How much charge puts NaH¹¹⁺'s 2pπ level at −18?

An electron in ℝ³ has H = −½Δ − λ(11/r_A + 1/r_B) in atomic units, with A and B fixed 0.5 apart. 2pπ is the lowest level with axial angular momentum 1. We enclose the coupling λ at which its energy is −18.

Bounds are rounded outwards (lower ones down, upper ones up), and the denominator ⟨P·WP⟩ is rounded down. Gaps come from the printed bounds.

Put ξ = (r_A+r_B)/0.5, η = (r_B−r_A)/0.5 and ψ = (x+iy)e^(−1.5ξ)P(ξ,η), with AB along z. Times 2r_Ar_B, the equation becomes LP = λWP, with W = 6ξ + 5η ≥ 1 and
LP = −(ξ²−1)(P_ξξ − 3P_ξ) − 4ξ(P_ξ − 1.5P) − (1−η²)(P_ηη − 2.25P) + 4ηP_η.
L is symmetric for the weight [(ξ²−1)(1−η²)]e^(−3ξ), under which ξ and η are independent, with ⟨ξ⟩ = 7/4, ⟨ξ²⟩ = 10/3, ⟨η²⟩ = 1/5, ⟨η⁴⟩ = 3/35, ⟨η⁶⟩ = 1/21, ⟨η⁸⟩ = 1/33 and ⟨η¹⁰⟩ = 3/143.

λ is the lowest eigenvalue of this problem, and Temple's bound needs a floor ρ under the second. The values of 1/λ are the eigenvalues of the attraction relative to −½Δ + 18. For one charge Z they are (1/6)Z times 1/2 (once), 1/3, 1/4, …, from hydrogen's levels at m = 1. By Weyl's inequality, the sum's second is at most A's second plus B's first. So 1/λ₂ ≤ (11/6)(1/3) + (1/6)(1/2), and ρ = 36/25 will do. Adding the two top ones already gives λ ≥ 1.

L acts as
L(1) = 2.25 + 6ξ − 2.25η²,
L(η) = 6.25η + 6ξη − 2.25η³,
L(η²) = −2 + 12.25η² + 6ξη² − 2.25η⁴,
L(η³) = −6η + 20.25η³ + 6ξη³ − 2.25η⁵,
so P = 3 + 4η + 3η² + η³ has LP = 0.75 + 18ξ + 19η + 24ξη + 30η² + 18ξη² + 11.25η³ + 6ξη³ − 6.75η⁴ − 2.25η⁵ and WP = 18ξ + 15η + 24ξη + 20η² + 18ξη² + 15η³ + 6ξη³ + 5η⁴.
Then ⟨P·LP⟩/⟨P·WP⟩ ≈ 228.139/219.985, the mean, is between 1.037 and 1.0371, so λ ≤ 1.0371. The residual f = LP − 1.04WP is
0.75 − 0.72ξ + 3.4η − 0.96ξη + 9.2η² − 0.72ξη² − 4.35η³ − 0.24ξη³ − 11.95η⁴ − 2.25η⁵.
Averaged over η, f² is about 3.546 − 3.178ξ + 0.9968ξ², and its exact coefficients give ⟨f²⟩ ≤ 1.31. The variance is at most ⟨f²/W⟩/⟨P·WP⟩, and W ≥ 1 puts that under 1.31/(1×219.985) ≤ 0.00596. Temple's bound, mean − variance/(ρ − mean), is λ ≥ 1.037 − 0.00596/(36/25 − 1.0371) ≥ 1.022.

Goerisch's device recovers what W ≥ 1 wastes: for any polynomial w, ⟨f²/W⟩ ≤ 2⟨fw⟩ − ⟨Ww²⟩ + ⟨(f−Ww)²⟩/1. From 1.31 at w = 0, the best w of degrees (0,1) in ξ and η gives 1.16 (λ ≥ 1.0239), (1,2) gives 0.944 (λ ≥ 1.0263), (1,4) gives 0.158 (λ ≥ 1.0352), (2,6) gives 0.127 (λ ≥ 1.0355) and (4,8) gives 0.120 (λ ≥ 1.0356).

At w = 0, dropping any term but the 3 from 3 + 4η + 3η² + η³ leaves only λ ≤ 1.16 without 4η, [0.20, 1.07] without 3η² and [0.92, 1.05] without η³.

Lehmann's method maximizes Temple's bound over all P of given degrees in ξ and η, still with ρ = 36/25. The small w has the same degrees as P, and the large w, which the gap refers to, one more in ξ and two more in η. Each row raises whichever degree turns out to help more.
degrees | λ ≥ (small w) | λ ≥ (large w) | λ ≤ | gap/λ | time
(0,0) | none | 0.812 | 1.172 | 35% | 1 ms
(0,1) | 0.825 | 1.012 | 1.058 | 4.4% | 2 ms
(0,2) | 1.0071 | 1.0318 | 1.0386 | 0.66% | 3 ms
(0,3) | 1.0314 | 1.0358 | 1.0369 | 0.11% | 4 ms
(0,4) | 1.03422 | 1.03632 | 1.03675 | 0.041% | 6 ms
(1,4) | 1.036360 | 1.036563 | 1.036625 | 0.0060% | 20 ms
(2,4) | 1.036509 | 1.036591 | 1.036621 | 0.0029% | 30 ms
(2,5) | 1.0365943 | 1.0366123 | 1.0366178 | 0.00053% | 50 ms
(3,5) | 1.0366116 | 1.0366160 | 1.0366175 | 0.00014% | 0.1 s

By scaling, charges 11 and 1 at the distance 0.5λ have the energy (−18)/λ². By the virial theorem, distance times energy falls as they part, so NaH¹¹⁺ at 0.5 has 2pπ above (−18)/1.036616 ≥ −17.37.